Two unequal rooms joined by one door

The hard box 0 < x < 11, 0 < y < 9 has a thin hard wall at x = 8, open for 0 < y < 7. Bound the lowest levels of the continuum −∇².

Bounds, including those on the lowest level's shift, are rounded outwards (lower ones down, upper ones up). Gaps, percentages and the shift come from the printed numbers.

Without the wall, the first levels are 202π²/9801 = 0.2034 and 445π²/9801 = 0.4481. With the door shut, the first is 145π²/5184 = 0.27606. At energy E, the mode sin qy with q = mπ/9 has κ = √(q² − E), and with unit value at the wall and zero at both ends, its slope drops there by D = κ(coth 8κ + coth 3κ).

Weinstein's method lowers the levels by relaxing ψ = 0 on the wall to the single condition ∫gψ dy = 0. Take g = 6 on (7, 7.25) and 1 on (7.25, 9), so that G = ∫g sin qy dy = [6 cos(7q) − 5 cos(29q/4) − cos(9q)]/q. At E = 0.217:

m | κ | D | G | G²/D ≤
1 | 0.30847i | −0.1540 | 1.431 | −13.29
2 | 0.5200 | 1.088 | −2.3895 | 5.25
3 | 0.9379 | 1.883 | 2.584 | 3.55
4 | 1.3163 | 2.634 | −2.011 | 1.54
5 | 1.682 | 3.364 | 0.949 | 0.27
6 | 2.042 | 4.084 | 0.158 | 0.01
7 | 2.3986 | 4.797 | −0.882 | 0.17
8 | 2.7534 | 5.507 | 0.977 | 0.18
9 | 3.107 | 6.214 | −0.466 | 0.04
10 | 3.4594 | 6.919 | −0.380 | 0.03

The later terms add at most 1.70, for a total of at most −0.55. A negative total means that the constraint removes the one level below E, so λ₁ ≥ 0.217. From above, let ψ solve −∇²ψ = Eψ in each room. Across the door it is piecewise linear, with 0 at the ends and 2 at 3.5 and 1 at 6.5. Its transform is F = [19/21 sin(7q/2) + 5/3 sin(13q/2) − 2 sin(7q)]/q². At E = 0.221:

m | κ | D | F | F²D ≤
1 | 0.314886i | −0.2110 | 6.905 | −10.06
2 | 0.5161 | 1.081 | 1.867 | 3.77
3 | 0.9357 | 1.878 | −1.232 | 2.86
4 | 1.3147 | 2.630 | 0.186 | 0.10
5 | 1.681 | 3.362 | −0.341 | 0.40
6 | 2.041 | 4.082 | 0.113 | 0.06
7 | 2.398 | 4.796 | 0.398 | 0.76
8 | 2.7527 | 5.505 | −0.342 | 0.65
9 | 3.106 | 6.212 | 0.077 | 0.04
10 | 3.459 | 6.918 | −0.008 | 0.01

The later terms add at most 1.27, for a total of at most −0.14. This has the sign of ∫|∇ψ|² − Eψ², so λ₁ ≤ 0.221. With several functions of each kind the sums become matrices, whose negative eigenvalues count the levels. The first row below starts afresh, with a constant g on each piece of wall and a single hat function in each door, and later rows subdivide these, most finely near the wall's tips.

functions g, ψ | λ₁ | λ₂ | λ₃ | λ₄ | λ₁'s gap/shift | time
1, 1 | 0.214 to 0.228 | 0.463 to 0.481 | 0.603 to 0.647 | 0.8490 to 0.8565 | 24% | 0.1 s
4, 3 | 0.2178 to 0.2206 | 0.4675 to 0.4737 | 0.610 to 0.628 | 0.8498 to 0.8564 | 4.8% | 0.1 s
7, 7 | 0.21814 to 0.21859 | 0.4679 to 0.4689 | 0.6115 to 0.6134 | 0.8498 to 0.8511 | 0.78% | 0.2 s
14, 15 | 0.218242 to 0.218292 | 0.4681 to 0.4683 | 0.6117 to 0.6120 | 0.8499 to 0.8501 | 0.087% | 0.2 s

The shift of λ₁ from the shut room is 0.05776 to 0.05782, and the table divides by the first. That is 79% of what removing the wall would give, with 78% of it open.